Concavity in a coupling for the quantum dimer model on a graph of twelve sites and 24 bonds

The bonds ⟨ij⟩ are 1–2, 1–3, 1–4, 2–4, 2–5, 3–4, 3–6, 3–7, 4–5, 4–7, 4–8, 5–8, 5–9, 6–7, 6–10, 7–8, 7–10, 7–11, 8–9, 8–11, 8–12, 9–12, 10–11, 11–12. The states are the coverings of all sites by disjoint bonds. Each way of re-pairing two dimers has amplitude −t, and adds v to the energy of the covering that allows it. Bound the lowest eigenvalue E(v) over the whole range given, and at its midpoint the ground-state mean O of dH/dv, which is the number of possible re-pairings.
  (a) t = 1; −2 ≤ v ≤ 0
  (b) t = 2; −3 ≤ v ≤ 1
  (c) t = 2; 2 ≤ v ≤ 8

Bounds are rounded outwards (lower ones down, upper ones up). Percentages come from the rounded numbers as printed.

(a) No off-diagonal element is positive, so by Perron–Frobenius some ground state is nonnegative and has every symmetry. Up to the site permutations (1 10 9)(2 6 12)(3 11 5)(4 7 8) and (1 2)(3 5)(6 9)(7 8)(10 12), the amplitudes (with their weights) are ψ₁ on [1–2 3–4 5–8 6–7 9–12 10–11] (6), ψ₂ on [1–2 3–4 5–8 6–10 7–11 9–12] (2), ψ₃ on [1–2 3–4 5–9 6–7 8–12 10–11] (6), ψ₄ on [1–2 3–4 5–9 6–10 7–8 11–12] (6), ψ₅ on [1–2 3–6 4–7 5–9 8–12 10–11] (6), ψ₆ on [1–3 2–4 5–9 6–7 8–12 10–11] (2). The weight w counts the configurations that share an amplitude. H is symmetric for the squared norm Σ wψ², and ⟨H⟩ = Σ wψ(Hψ)/Σ wψ². On the amplitudes, H acts as
  (Hψ)₁ = 4vψ₁ − ψ₂ − 2ψ₃ − ψ₄
  (Hψ)₂ = −3ψ₁ + 3vψ₂
  (Hψ)₃ = −2ψ₁ + 4vψ₃ − ψ₅ − ψ₆
  (Hψ)₄ = −ψ₁ + (−1 + 3v)ψ₄ − ψ₅
  (Hψ)₅ = −ψ₃ − ψ₄ + 2vψ₅
  (Hψ)₆ = −3ψ₃ + 3vψ₆

For any positive ψ, the lowest level is a weighted average of the entry-by-entry ratios Hψ/ψ, as the overlap of ψ with that nonnegative ground state shows. So the least ratio is a lower bound (Barta). Barta's bound at the two ends:
  at v = −2, ψ = (42, 26, 41, 13, 8, 26) gives Hψ = (−457, −282, −446, −141, −86, −279) and E ≥ −457/42 ≥ −10.89
  at v = 0, ψ = (58, 51, 56, 35, 27, 49) gives Hψ = (−198, −174, −192, −120, −91, −168) and E ≥ −24/7 ≥ −3.43
A minimum of linear functions is concave, so in between E lies above the chord through these bounds: E ≥ −3.43 + 3.73v.

The trial state (15, 11, 15, 6, 4, 11) gives
  E ≤ [−4230 − 990 − 4050 − 900 − 504 − 990 + (5400 + 726 + 5400 + 648 + 192 + 726)v]/(1350 + 242 + 1350 + 216 + 96 + 242) = (−11664 + 13092v)/3496,
so −7.160 ≤ E(−1) ≤ −7.08. The midpoint's ground state is a trial state at both ends, so E(midpoint ± s) ≤ E(midpoint) ± sO. Thus (−3.43 + 7.08) ≤ O ≤ (−7.08 + 10.89), or 3.650 ≤ O ≤ 3.810. Numerically (uncertified) E(−1) ≈ −7.082 and O ≈ 3.737, so the range is 4.3% of |O|.

(b) Now
  (Hψ)₁ = 4vψ₁ − 2ψ₂ − 4ψ₃ − 2ψ₄
  (Hψ)₂ = −6ψ₁ + 3vψ₂
  (Hψ)₃ = −4ψ₁ + 4vψ₃ − 2ψ₅ − 2ψ₆
  (Hψ)₄ = −2ψ₁ + (−2 + 3v)ψ₄ − 2ψ₅
  (Hψ)₅ = −2ψ₃ − 2ψ₄ + 2vψ₅
  (Hψ)₆ = −6ψ₃ + 3vψ₆

Barta's bound at the two ends:
  at v = −3, ψ = (54, 37, 52, 19, 12, 35) gives Hψ = (−968, −657, −934, −341, −214, −627) and E ≥ −467/26 ≥ −17.97
  at v = 1, ψ = (55, 52, 54, 42, 36, 52) gives Hψ = (−184, −174, −180, −140, −120, −168) and E ≥ −87/26 ≥ −3.35
The chord gives E ≥ −7.005 + 3.655v.

The trial state (14, 11, 14, 7, 5, 11) gives
  E ≤ [−7728 − 1848 − 7392 − 2184 − 1260 − 1848 + (4704 + 726 + 4704 + 882 + 300 + 726)v]/(1176 + 242 + 1176 + 294 + 150 + 242) = (−22260 + 12042v)/3280,
so −10.660 ≤ E(−1) ≤ −10.45. The ends then give (−3.35 + 10.45)/2 ≤ O ≤ (−10.45 + 17.97)/2, or 3.550 ≤ O ≤ 3.760. Numerically E(−1) ≈ −10.460 and O ≈ 3.669, so the range is 5.7% of |O|.

(c) Now
  (Hψ)₁ = 4vψ₁ − 2ψ₂ − 4ψ₃ − 2ψ₄
  (Hψ)₂ = −6ψ₁ + 3vψ₂
  (Hψ)₃ = −4ψ₁ + 4vψ₃ − 2ψ₅ − 2ψ₆
  (Hψ)₄ = −2ψ₁ + (−2 + 3v)ψ₄ − 2ψ₅
  (Hψ)₅ = −2ψ₃ − 2ψ₄ + 2vψ₅
  (Hψ)₆ = −6ψ₃ + 3vψ₆

Barta's bound at the two ends:
  at v = 2, ψ = (1, 1, 1, 1, 1, 1) gives Hψ = (0, 0, 0, 0, 0, 0) and E ≥ 0
  at v = 8, ψ = (5, 4, 9, 18, 57, 7) gives Hψ = (80, 66, 140, 272, 858, 114) and E ≥ 286/19 ≥ 15.05
The chord gives E ≥ −5.016 + 2.508v, with its left end kept and its slope rounded down.

The trial state (3, 3, 4, 7, 14, 4) gives
  E ≤ [−648 − 108 − 1152 − 2016 − 1848 − 192 + (216 + 54 + 384 + 882 + 2352 + 96)v]/(54 + 18 + 96 + 294 + 1176 + 32) = (−5964 + 3984v)/1670,
so 7.524 ≤ E(5) ≤ 8.36. The ends then give (15.05 − 8.36)/3 ≤ O ≤ (8.36)/3, or 2.230 ≤ O ≤ 2.787. Numerically E(5) ≈ 8.352 and O ≈ 2.409, so the range is 23% of |O|.